Magnetization curves of an Ising model on the bcc lattice, with J₁, J₂, J₃ and J₄

The infinite bcc lattice consists of the integer points (x, y, z) with all three coordinates even or all odd, with metric R² = x² + y² + z². Each site has a spin σ = ±1, and H = Σ J σᵢσⱼ, counting each pair once, with couplings labelled by symmetry class.

class | R² | example | pairs per site
1 | 3 | (0,0,0) to (1,1,1) | 4
2 | 4 | (0,0,0) to (2,0,0) | 3
3 | 8 | (0,0,0) to (2,2,0) | 6
4 | 11 | (0,0,0) to (3,1,1) | 12

Bound the least energy per site E₀ at each magnetization M from 0 to 1, for (J₁, J₂, J₃, J₄) = (12, 9, 8, 1), (10, −8, 3, 2), (3, −2, 3, 2) and (6, 1, 3, 1).

With spatial averages M = ⟨σ⟩ and C = ⟨σᵢσⱼ⟩, the energy per site is E = 4J₁C₁ + 3J₂C₂ + 6J₃C₃ + 12J₄C₄. An inequality that holds in every state of a small cluster can be averaged over all the cluster's symmetry images. That makes it a linear constraint on these moments in any configuration, periodic or not. Below, a, b, c, … are the values on a cluster's sites, in order, and brackets give the classes of their pairs. Coexisting domains of two structures attain the chord between their points (M, E). Kanamori's method proves a chord to be E₀ by writing E minus the chord as a sum of nonnegative terms.

For (12, 9, 8, 1), E = 48C₁ + 27C₂ + 48C₃ + 12C₄. A search of periodic cells suggests these structures, with moments (M, C₁, C₂, C₃, C₄):
I: σ = −1 only where x − z ≡ 0 mod 4 (2-site cell); (0, 0, −1/3, −1/3, 0); E = −25
II: σ = −1 only at (0,0,0), (1,3,1), (1,1,3), with periods (2,2,2), (2,−2,2), (−2,2,2) (8-site cell); (1/4, 0, −1/6, −1/6, 0); E = −25/2
III: σ = −1 only at (0,0,0), with periods (1,1,1), (−1,3,−1), (−1,−1,3) (4-site cell); (1/2, 1/4, 0, 0, 1/4); E = 15
IV: σ = −1 only at (0,0,0), with periods (2,2,2), (2,−2,2), (−2,2,2) (8-site cell); (3/4, 1/2, 1/2, 1/2, 1/2); E = 135/2
V: σ = +1 everywhere; (1, 1, 1, 1, 1); E = 135

On the regular tetrahedron a (0,0,0), b (2,2,0), c (2,0,2), d (0,2,2) [all pairs in class 3], ⟨(a+b+c+d−1)²⟩ = 5 − 8M + 12C₃ ≥ 1, as the sum is odd, so L₁ = 1 − 2M + 3C₃ ≥ 0.
On the square a (0,0,0), b (2,0,0), c (0,2,0), d (2,2,0) [ab, ac, bd, cd in class 2; ad, bc in 3], ⟨(a+b+c+d−1)²⟩ = 5 − 8M + 8C₂ + 4C₃ ≥ 1, so L₂ = 1 − 2M + 2C₂ + C₃ ≥ 0.
On a (−1,1,−1), b (1,1,−1), c (0,0,0), d (2,0,0), e (0,2,0), f (2,2,0), g (−1,1,1), k (1,1,1) [ac, ae, bc, bd, be, bf, cg, ck, dk, eg, ek, fk in 1; ab, ag, bk, cd, ce, df, ef, gk in 2; ak, bg, cf, de in 3; ad, af, dg, fg in 4], ⟨(a+b+c+d+e+f+g+k−1)²⟩ = 9 − 16M + 24C₁ + 16C₂ + 8C₃ + 8C₄ ≥ 1, so L₃ = 1 − 2M + 3C₁ + 2C₂ + C₃ + C₄ ≥ 0.
On a (1,1,−1), b (0,0,0), c (2,0,0), d (0,2,0), e (1,−1,1), f (−1,1,1), g (1,1,1), k (0,0,2) [ab, ac, ad, be, bf, bg, ce, cg, df, dg, ek, fk, gk in 1; ag, bc, bd, bk, eg, fg in 2; ae, af, cd, ck, dk, ef in 3; ak, cf, de in 4], ⟨(a+b+c+d+e+f+g+k−1)²⟩ = 9 − 16M + 26C₁ + 12C₂ + 12C₃ + 6C₄ ≥ 1, so L₄ = 4 − 8M + 13C₁ + 6C₂ + 6C₃ + 3C₄ ≥ 0.
Chord I–II is exact, as E − (50M − 25) = (17/2)L₁ + (3/2)L₂ + 3L₃ + 3L₄ ≥ 0.
On the sites of L₃, ⟨(a+b+c+d+e+f+g+k−3)²⟩ = 17 − 48M + 24C₁ + 16C₂ + 8C₃ + 8C₄ ≥ 1, so L₅ = 2 − 6M + 3C₁ + 2C₂ + C₃ + C₄ ≥ 0.
On the sites of L₄, ⟨(a+b+c+d+e+f+g+k−3)²⟩ = 17 − 48M + 26C₁ + 12C₂ + 12C₃ + 6C₄ ≥ 1, so L₆ = 8 − 24M + 13C₁ + 6C₂ + 6C₃ + 3C₄ ≥ 0.
Chord II–III is exact, as E − (110M − 40) = (17/2)L₁ + (3/2)L₂ + 3L₅ + 3L₆ ≥ 0.
On (0,0,0), (2,2,0) [in class 3], L₇ = ⟨(1−a)(1−b)⟩ = 1 − 2M + C₃ ≥ 0.
On (0,0,0), (2,0,0) [in class 2], L₈ = ⟨(1−a)(1−b)⟩ = 1 − 2M + C₂ ≥ 0.
On the sites of L₃, ⟨(a+b+c+d+e+f+g+k−5)²⟩ = 33 − 80M + 24C₁ + 16C₂ + 8C₃ + 8C₄ ≥ 1, so L₉ = 4 − 10M + 3C₁ + 2C₂ + C₃ + C₄ ≥ 0.
On the sites of L₄, ⟨(a+b+c+d+e+f+g+k−5)²⟩ = 33 − 80M + 26C₁ + 12C₂ + 12C₃ + 6C₄ ≥ 1, so L₁₀ = 16 − 40M + 13C₁ + 6C₂ + 6C₃ + 3C₄ ≥ 0.
Chord III–IV is exact, as E − (210M − 90) = 27L₇ + 3L₈ + 3L₉ + 3L₁₀ ≥ 0.
On (0,0,0), (3,1,1) [in class 4], L₁₁ = ⟨(1−a)(1−b)⟩ = 1 − 2M + C₄ ≥ 0.
On (0,0,0), (1,1,1) [in class 1], L₁₂ = ⟨(1−a)(1−b)⟩ = 1 − 2M + C₁ ≥ 0.
Chord IV–V is exact, as E − (270M − 135) = 48L₇ + 27L₈ + 12L₁₁ + 48L₁₂ ≥ 0.

So in a field, with energy E − hM, M = 0 for 0 < h < 50, M = 1/4 for 50 < h < 110, M = 1/2 for 110 < h < 210, M = 3/4 for 210 < h < 270 and M = 1 for h > 270. A linear program at fixed M also bounds E₀, starting from the range that the one-site moment leaves each term alone (Fréchet's inequalities). The table gives its bound at the M of I, II, III and IV as larger clusters are admitted, and the worst gap there, relative to the 25 by which I beats a random arrangement with the same M, which has E = 0.

M | 0 | 1/4 | 1/2 | 3/4 | gap
each term alone (Fréchet) | −135 | −135/2 | 0 | 135/2 | 440%
plus L on ≤ 4 sites | −85 | −85/2 | 0 | 135/2 | 240%
plus L on ≤ 8 sites | −25 | −25/2 | 15 | 135/2 | 0

For (10, −8, 3, 2), E = 40C₁ − 24C₂ + 18C₃ + 24C₄. The candidates are:
VI: σ = −1 only where x ≡ 0 mod 2 (2-site cell, B2 order); (0, −1, 1, 1, −1); E = −70
VII: σ = −1 only where z ≡ 0 mod 4 (4-site cell); (1/2, 0, 2/3, 1/3, 0); E = −10
V: M = 1, E = 58

On (0,0,0), (2,0,0), (0,2,0) [ab, ac in 2; bc in 3], (b+c−a)² ≥ 1 gives L₁₃ = 1 − 2C₂ + C₃ ≥ 0.
On the sites of L₄, ⟨(a−b+c+d+e+f−g+k−1)²⟩ = 9 − 8M + 2C₁ − 12C₂ + 12C₃ + 6C₄ ≥ 1, so L₁₄ = 4 − 4M + C₁ − 6C₂ + 6C₃ + 3C₄ ≥ 0.
Chord VI–VII is exact, as E − (120M − 70) = 18L₁₁ + 38L₁₂ + 6L₁₃ + 2L₁₄ ≥ 0.
On the tetrahedron a (0,0,0), b (2,0,0), c (0,2,0), d (0,0,2) [ab, ac, ad in 2; bc, bd, cd in 3], ⟨(b+c+d−a−1)²⟩ = 5 − 4M − 6C₂ + 6C₃ ≥ 1, so L₁₅ = 2 − 2M − 3C₂ + 3C₃ ≥ 0.
Chord VII–V is exact, as E − (136M − 78) = 24L₁₁ + 40L₁₂ + 6L₁₃ + 4L₁₅ ≥ 0.
So M = 0 for 0 < h < 120, M = 1/2 for 120 < h < 136 and M = 1 for h > 136.

For (3, −2, 3, 2), E = 12C₁ − 6C₂ + 18C₃ + 24C₄. The candidates are:
VI: M = 0, E = −24
VIII: σ = −1 only at (0,0,0), (0,0,2), (0,2,2), with periods (2,0,0), (0,4,0), (0,0,4) (8-site cell); (1/4, −1/2, 2/3, 1/2, −1/2); E = −13
VII: M = 1/2, E = 2
IX: σ = −1 only at (0,0,0), with periods (2,0,0), (0,4,0), (0,0,4) (8-site cell); (3/4, 1/2, 2/3, 1/2, 1/2); E = 23
V: M = 1, E = 48

On the tetrahedron a (0,0,0), b (2,2,0), c (−1,1,1), d (1,1,3) [ac in 1; ab, cd in 3; ad, bc, bd in 4], ⟨(a+b+c+d−1)²⟩ = 5 − 8M + 2C₁ + 4C₃ + 6C₄ ≥ 1, so L₁₆ = 2 − 4M + C₁ + 2C₃ + 3C₄ ≥ 0.
Chord VI–VIII is exact, as E − (44M − 24) = 3L₁₁ + 5L₁₂ + L₁₄ + 6L₁₆ ≥ 0.
On a (−1,−1,−1), b (1,1,−1), c (0,0,0), d (2,0,0), e (0,2,0), f (1,−1,1), g (−1,1,1), k (1,1,1), l (0,0,2), m (2,2,2), add these lines, whose means follow the arrows:
  5(c + k) − 13(a + m) − 16(b + d + e + f + g + l) → −112M
  6(bd + be + df + eg + fl + gl) − 2(ac + bc + cf + cg + dk + ek + kl + km) → 20C₁
  −3(bk + cd + ce + cl + fk + gk) → −18C₂
  6(bf + bg + de + dl + el + fg) + 3(ab + af + ag + dm + em + lm) → 54C₃
  6(ad + ae + al + bl + bm + dg + ef + fm + gm) → 54C₄
Over 2¹⁰ states the least sum is −50, so L₁₇ = 25 − 56M + 10C₁ − 9C₂ + 27C₃ + 27C₄ ≥ 0.
Chord VIII–VII is exact, as E − (60M − 28) = 6L₁₁ + (16/3)L₁₂ + (2/3)L₁₇ ≥ 0.
On a (1,1,−1), b (0,0,0), c (2,2,0), d (1,−1,1), e (−1,1,1), f (2,0,2), g (0,2,2) [ab, ac, bd, be, df, eg in 1; ad, ae, bc, bf, bg, cf, cg, de, fg in 3; af, ag, cd, ce, dg, ef in 4], ⟨(a+b+c+d+e+f+g−4)²⟩ = 23 − 56M + 12C₁ + 18C₃ + 12C₄ ≥ 1, so L₁₈ = 11 − 28M + 6C₁ + 9C₃ + 6C₄ ≥ 0.
Chord VII–IX is not proved: E − (84M − 284/7) = (12/7)L₇ + (120/7)L₁₁ + (36/7)L₁₂ + 2L₁₅ + (8/7)L₁₈ ≥ 0 falls 4/7 short, at moments (5/7, 3/7, 13/21, 3/7, 3/7) for which no structure was found.
Chord IX–V is exact, as E − (100M − 52) = 12L₇ + 24L₁₁ + 12L₁₂ + 2L₁₅ ≥ 0.
So M = 0 for 0 < h < 44, M = 1/4 for 44 < h < 60 and M = 1 for h > 100. This leaves out the structures next to an unproved chord. At M = 0 the linear program's bound, with Fréchet's inequalities always kept, drops from −24 to −580/23 without L₁₆. No other single L matters there.

For (6, 1, 3, 1), E = 24C₁ + 3C₂ + 18C₃ + 12C₄. The candidates are:
VI: M = 0, E = −15
X: σ = −1 only at (0,0,0), (2,0,0), (0,2,0), with periods (2,2,2), (2,−2,2), (−2,2,2) (8-site cell); (1/4, −1/2, 1/2, 1/2, −1/2); E = −15/2
XI: σ = −1 only where z ≡ 0 mod 3 (3-site cell, C11b order); (1/3, −1/3, 5/9, 1/9, 1/9); E = −3
XII: σ = −1 only at (0,0,0), with periods (0,2,0), (2,0,2), (2,0,−2) (4-site cell); (1/2, 0, 1/3, 1/3, 0); E = 7
XIII: σ = −1 only where 3x − z ≡ 0 mod 12 (6-site cell); (2/3, 1/3, 5/9, 1/3, 4/9); E = 21
IV: M = 3/4, E = 57/2
V: M = 1, E = 57

On the octahedron a (1,1,−1), b (2,0,0), c (0,2,0), d (1,−1,1), e (−1,1,1), f (0,0,2) [ab, ac, bd, ce, df, ef in 1; ad, ae, bc, bf, cf, de in 3; af, be, cd in 4], ⟨(a+b+c+d+e+f−1)²⟩ = 7 − 12M + 12C₁ + 12C₃ + 6C₄ ≥ 1, so L₁₉ = 1 − 2M + 2C₁ + 2C₃ + C₄ ≥ 0.
Chord VI–X is exact, as E − (30M − 15) = (3/2)L₃ + (9/4)L₁₁ + 3L₁₂ + (33/4)L₁₉ ≥ 0.
On a (0,0,−2), b (−1,−1,−1), c (1,1,−1), d (0,−2,0), e (−2,0,0), f (0,0,0), g (2,0,0), k (0,2,0), l (1,−1,1), m (−1,1,1), o (1,1,1), p (3,1,1), r (1,3,1), s (0,0,2), t (2,2,2), u (1,1,3), add:
  −4(a + d + e + f + o + p + r + u) − 6(c + g + k + l + m + s) − 9(b + t) → −86M
  2(ab + bd + be + bf + ot + pt + rt + tu) + ac + cf + cg + ck + dl + em + fl + fm + gl + go + gp + km + ko + kr + ls + ms + os + su → 34C₁
  af + df + ef + op + or + ou → 6C₂
  2(bc + bl + bm + cl + cm + gk + gs + gt + ks + kt + lm + st) + ad + ae + de + pr + pu + ru → 30C₃
  al + am + bg + bk + bs + cd + ce + cs + ct + dm + el + gm + gr + gu + kl + kp + ku + lt + mt + ps + rs → 21C₄
Over 2¹⁶ states the least sum is −31, so L₂₀ = 31 − 86M + 34C₁ + 6C₂ + 30C₃ + 21C₄ ≥ 0.
Chord X–XI is exact, as E − (54M − 21) = 4L₁₂ + (3/2)L₁₉ + (1/2)L₂₀ ≥ 0.
On the sites of L₁₉, ⟨(a+b+c+d+e+f−3)²⟩ = 15 − 36M + 12C₁ + 12C₃ + 6C₄ ≥ 1, so L₂₁ = 7 − 18M + 6C₁ + 6C₃ + 3C₄ ≥ 0.
Chord XI–XII is exact, as E − (60M − 23) = 4L₁₂ + (1/2)L₂₀ + (1/2)L₂₁ ≥ 0.
On a (1,−1,−1), b (−1,1,−1), c (0,0,0), d (2,0,0), e (0,2,0), f (−1,−1,1), g (1,1,1), k (0,0,2) [ac, ad, bc, be, cf, cg, dg, eg, fk, gk in 1; cd, ce, ck in 2; ab, af, ag, bf, bg, de, dk, ek, fg in 3; ae, ak, bd, bk, df, ef in 4], ⟨(a+b+c+d+e+f+g+k−5)²⟩ = 33 − 80M + 20C₁ + 6C₂ + 18C₃ + 12C₄ ≥ 1, so L₂₂ = 16 − 40M + 10C₁ + 3C₂ + 9C₃ + 6C₄ ≥ 0.
Chord XII–XIII is exact, as E − (84M − 35) = 8L₁₂ + L₁₈ + L₂₂ ≥ 0.
Chord XIII–IV is not proved: E − (90M − 275/7) = (27/7)L₇ + (18/7)L₁₁ + (74/7)L₁₂ + (4/7)L₁₈ + L₂₂ ≥ 0 falls 2/7 short, at moments (5/7, 3/7, 13/21, 3/7, 3/7) for which no structure was found.
Chord IV–V is exact, as E − (114M − 57) = 18L₇ + 3L₈ + 12L₁₁ + 24L₁₂ ≥ 0.
So M = 0 for 0 < h < 30, M = 1/4 for 30 < h < 54, M = 1/3 for 54 < h < 60, M = 1/2 for 60 < h < 84 and M = 1 for h > 114. This leaves out the structures next to an unproved chord.

The searches whose results were kept took 0.8 s, with candidate clusters and inequalities already listed.